Temple and Schur bounds for Mn₅ as a cubane with a dangling site

Sites 1, 2, 3, 4 are Mn³⁺ (s = 2); site 5 is Mn⁴⁺ (s = 3/2). H = Σ J Sᵢ·Sⱼ over 7 bonds (model values, cm⁻¹):
J = 20 on 4–5
J = 14 on 2–4
J = 12 on 1–2, 1–3, 1–4
J = 10 on 3–4
J = 8 on 2–3
Bound E(S), the lowest energy of total spin S, and find the ground state's spin.

Bounds are rounded outwards (lower ones down, upper ones up), and the squared elements w and the terms of Schur's sum are rounded up. Errors and differences come from the printed numbers.

With S(…) summing spins, H is H₀ = 8 S₂·S₃ + 12 S₁·S(2,3) + 12 S(1,2,3,5)·S₄ plus V = 2 S₂·S₄ − 2 S₃·S₄ + 8 S₄·S₅. If S(2,3), S(1,2,3) and S(1,2,3,5) have spins a, b and c, H₀ has Kambe's levels ε = −2 a(a+1) + 6 b(b+1) − 6 c(c+1) + 6 S(S+1) − 120. Piece by piece,
  2 S₄·S(2,5) ≥ −2×2×(7/2 + 1) = −18
  −2 S₃·S₄ ≥ −2×2×2 = −8
  6 S₄·S₅ ≥ −6×(3/2)×(2 + 1) = −27
Pairs in several pieces get their full J: 6 + 2 = 8 on 4–5. So V ≥ −18 − 8 − 27 = −53.

By Weyl, a sector's nth level is at least its nth ε − 53; ρ is this bound for n = 2. Its first Kambe state has ⟨H⟩ = η ≥ E, where each bond of V adds J × projection factors × the dot product of the groups it joins. V's squared elements w to other states follow from 6j symbols, and only nonzero ones are listed. Temple gives E ≥ η − Σw/(ρ − η) if η < ρ. The Schur complement gives E ≥ L if L < ρ and Σ w/(ε − 53 − L) ≤ η − L.

S = 3/2, 50 multiplets: (a, b, c) = (4, 2, 7/2) at ε = −196, (3, 2, 7/2) at −180, (2, 2, 7/2) at −168, (3, 1, 5/2) at −162, …
  η = −196 + 2×(10/21)×(−9) − 2×(10/21)×(−9) + 8×(3/7)×(−9) = −1588/7, between −226.8572 and −226.8571, and ρ = −233.
  To (3, 2, 7/2) at −180: w = (2 + 2)²×324/343 < 15.114
  To (3, 1, 5/2) at −162: w = (2 + 2)²×216/245 < 14.107
  To (4, 2, 5/2) at −154: w = (5×2 − 5×2 − 6×8)²×4/147 < 62.694
  To (3, 3, 7/2) at −144: w = (2 + 2)²×18/2401 < 0.11996
  To (3, 2, 5/2) at −138: w = (2 + 2)²×12/343 < 0.55977
  To (3, 3, 5/2) at −102: w = (2 + 2)²×1/12005 < 0.0013328
  Temple fails, as η ≥ ρ.
  Schur: L = −235.59 works, as 15.114/2.59 + 14.107/20.59 + 62.694/28.59 + 0.11996/38.59 + 0.55977/44.59 + 0.0013328/80.59 ≤ 5.8356 + 0.6852 + 2.1929 + 0.0032 + 0.0126 + 0.0001 = 8.7296 ≤ 8.7328.

S = 1/2, 28 multiplets: (a, b, c) = (3, 1, 5/2) at ε = −180, (4, 2, 5/2) at −172, (2, 1, 5/2) at −168, (1, 1, 5/2) at −160, …
  η = −180 + 2×(2/5)×(−7) − 2×(2/5)×(−7) + 8×(3/5)×(−7) = −213.6, and ρ = −225.
  To (4, 2, 5/2) at −172: w = (2 + 2)²×162/125 = 20.736
  To (2, 1, 5/2) at −168: w = (2 + 2)²×392/125 = 50.176
  To (2, 0, 3/2) at −150: w = (2 + 2)²×12/25 = 7.68
  To (3, 1, 3/2) at −150: w = (2 − 2 − 8)²×9/25 = 23.04
  To (2, 2, 5/2) at −144: w = (2 + 2)²×72/625 = 1.8432
  To (4, 2, 3/2) at −142: w = (2 + 2)²×27/1750 < 0.2469
  To (2, 1, 3/2) at −138: w = (2 + 2)²×18/125 = 2.304
  To (2, 2, 3/2) at −114: w = (2 + 2)²×6/4375 < 0.02195
  Temple fails, as η ≥ ρ.
  Schur: L = −228.25 works, as 20.736/3.25 + 50.176/7.25 + 7.68/25.25 + 23.04/25.25 + 1.8432/31.25 + 0.2469/33.25 + 2.304/37.25 + 0.02195/61.25 ≤ 6.381 + 6.921 + 0.305 + 0.913 + 0.059 + 0.008 + 0.062 + 0.001 = 14.65 ≤ 14.65.

S = 5/2, 60 multiplets: (a, b, c) = (4, 3, 9/2) at ε = −184, (3, 3, 9/2) at −168, (4, 2, 7/2) at −166, (2, 3, 9/2) at −156, …
  η = −184 + 2×(13/36)×(−11) − 2×(13/36)×(−11) + 8×(1/3)×(−11) = −640/3, between −213.334 and −213.333, and ρ = −221.
  To (3, 3, 9/2) at −168: w = (2 + 2)²×3025/3024 < 16.01
  To (3, 2, 7/2) at −150: w = (2 + 2)²×625/588 < 17.01
  To (4, 3, 7/2) at −130: w = (13×2 − 13×2 − 24×8)²×25/10368 < 88.89
  To (3, 4, 9/2) at −120: w = (2 + 2)²×11/3024 < 0.05821
  To (3, 3, 7/2) at −114: w = (2 + 2)²×625/24192 < 0.4134
  To (3, 4, 7/2) at −66: w = (2 + 2)²×5/169344 < 0.0004725
  Temple fails, as η ≥ ρ.
  Schur: L = −223.32 works, as 16.01/2.32 + 17.01/20.32 + 88.89/40.32 + 0.05821/50.32 + 0.4134/56.32 + 0.0004725/104.32 ≤ 6.901 + 0.838 + 2.205 + 0.002 + 0.008 + 0.001 = 9.955 ≤ 9.986.

Diagonalization certifies −229.363 ≤ E(3/2) ≤ −229.362. Errors from that upper end, relative to η − E ≈ −226.8571 + 229.362 = 2.5049, with Schur and Ritz keeping the lowest Kambe states exactly:
  Weyl: ≥ −249 (784%)
  1 state: ≥ −235.59 (249%), ≤ −226.8571 (100%)
  2 states: ≥ −231.27 (76%), ≤ −227.75 (64%)
  3 states: ≥ −231.10 (69%), ≤ −227.84 (61%)
  6 states: ≥ −230.92 (62%), ≤ −228.18 (47%)
  9 states: ≥ −229.451 (3.6%), ≤ −229.26 (4.1%)
  16 states: ≥ −229.395 (1.3%), ≤ −229.326 (1.4%)
Second-order perturbation theory, −226.8571 − 15.114/16 − 14.107/34 − 62.694/42 − 0.11996/52 − 0.55977/58 − 0.0013328/94 ≈ −229.72, is too low by 14% of η − E.

For other spins Weyl gives E(7/2) ≥ −213 from (4, 4, 11/2), E(9/2) ≥ −177 from (4, 5, 13/2), E(11/2) ≥ −129 from (4, 6, 15/2), and no less for the rest. So S = 3/2 is lowest, by between −228.25 + 229.362 = 1.112 and −213.6 + 229.363 = 15.763 cm⁻¹.